Certified correlations of the spin-(½, ½, 1) Heisenberg triangular tube

Each cell n ∈ ℤ has spins aₙ, bₙ and cₙ of lengths ½, ½ and 1 (ħ = 1), and

H = Σₙ [aₙ·aₙ₊₁ + bₙ·bₙ₊₁ + cₙ·cₙ₊₁ + 2 (aₙ·bₙ + bₙ·cₙ + aₙ·cₙ)].

Bound the mean of O = bₙ·cₙ, averaged over n, in every ground state, and then other correlations.

Bounds, including those on probabilities, are rounded outwards (lower ones down, upper ones up). Widths and probabilities come from the printed bounds.

The spectrum of O runs from −1 to 0.5. A matrix-product state of bond dimension χ = 48 has energy at most U = −4.3076 per cell. A ground state of H is a trial state for H + tΣₙO, so if that operator's energy is at least L(t), then t⟨O⟩ ≥ L(t) − U.

For t = −1, that operator is the sum of the translates of

K = a₂·a₃ + b₂·b₃ + 0.5 c₁·c₂ + 0.5 c₂·c₃ + 1.3 a₂·b₂ + 0.7 a₃·b₃ + 0.65 b₂·c₂ + 0.35 b₃·c₃ + 1.4 a₂·c₂ + 0.6 a₃·c₃.

The lowest sectors of K begin at −3.658 for total spin 0, −4.200 for 1 and −3.330 for 2. So ⟨O⟩ ≤ (−4.200 + 4.3076)/(−1) ≤ −0.107.

Averaged over translations, any state's density matrix on the consecutive sites c₁, a₂, b₂, c₂, a₃, b₃, c₃, a₄, b₄ (written c₁…b₄) has equal marginals on its first and last six spins. Minimizing the energy over all such matrices, at round values of t picked with hindsight from the optimization below, gives:

t | L(t) | ⟨O⟩
−1 | −3.891 | ≤ −0.416
−0.5 | −4.067 | ≤ −0.481
−0.2 | −4.2682 | ≤ −0.197
1 | −5.282 | ≥ −0.975
2 | −6.214 | ≥ −0.954
5 | −9.129 | ≥ −0.965

With t optimized for each side, and shown rounded, the interval closes as follows. Each row rests on separate certificates, which are not printed. At infinite t, H drops out, which leaves a bound on O alone, such as an end of its spectrum. Widths are fractions of the operator's spectral range.

best cluster tried of each length, by L(0) | L(0) | best t (lower, upper) | ⟨O⟩ | width | time
a₁…c₂ | −5.030 | ∞, −1.67 | −1 to 0.250 | 83% | 0.1 s
c₁…c₃ | −4.575 | 6.16, −0.866 | −0.989 to −0.154 | 56% | 0.2 s
b₁…c₃ | −4.496 | 4.0, −0.763 | −0.978 to −0.417 | 37% | 0.4 s
c₁…b₄ | −4.421 | 2.13, −0.636 | −0.953 to −0.497 | 30% | 1 s

Without any U, c₁…b₄ allows −1 to 0.5; with U = −2.99999 (χ = 1), −1 to 0.5; with U = −3.858 (χ = 2), −1 to 0.032; with U = −4.128 (χ = 4), −0.996 to −0.256; with U = −4.254 (χ = 8), −0.973 to −0.418.

The same method bounds other means. The last two columns, from the density matrix that gives L(0) and from the trial state, are uncertified.

operator | spectral range | proved on c₁…b₄ | width | at L(0) | trial state
aₙ·aₙ₊₁ | 1 | −0.432 to −0.160 | 27% | −0.317 | −0.282
cₙ·cₙ₊₁ | 3 | −1.261 to −0.732 | 18% | −1.043 | −0.927
aₙ·bₙ | 1 | 0.020 to 0.25 | 23% | 0.202 | 0.210
bₙ·cₙ | 1.5 | −0.953 to −0.497 | 30% | −0.787 | −0.810
cₙ·aₙ₊₁ | 1.5 | 0.232 to 0.482 | 17% | 0.399 | 0.370
bₙ·aₙ₊₁ | 1 | −0.328 to 0.016 | 34% | −0.160 | −0.147
cₙ·aₙ₊₂ | 1.5 | −0.582 to −0.062 | 35% | −0.353 | −0.240
bₙ·aₙ₊₂ | 1 | −0.076 to 0.233 | 31% | 0.152 | 0.104
aₙ·aₙ₊₂ | 1 | −0.009 to 0.248 | 26% | 0.193 | 0.121

These averages over n have consequences. The term 2 aₙ·bₙ has a positive mean energy, at least 0.040. The spins bₙ and cₙ add up to ½ with mean probability 66.4 to 96.9%. The signs of ⟨bₙ·aₙ₊₁⟩, ⟨bₙ·aₙ₊₂⟩ and ⟨aₙ·aₙ₊₂⟩ stay open.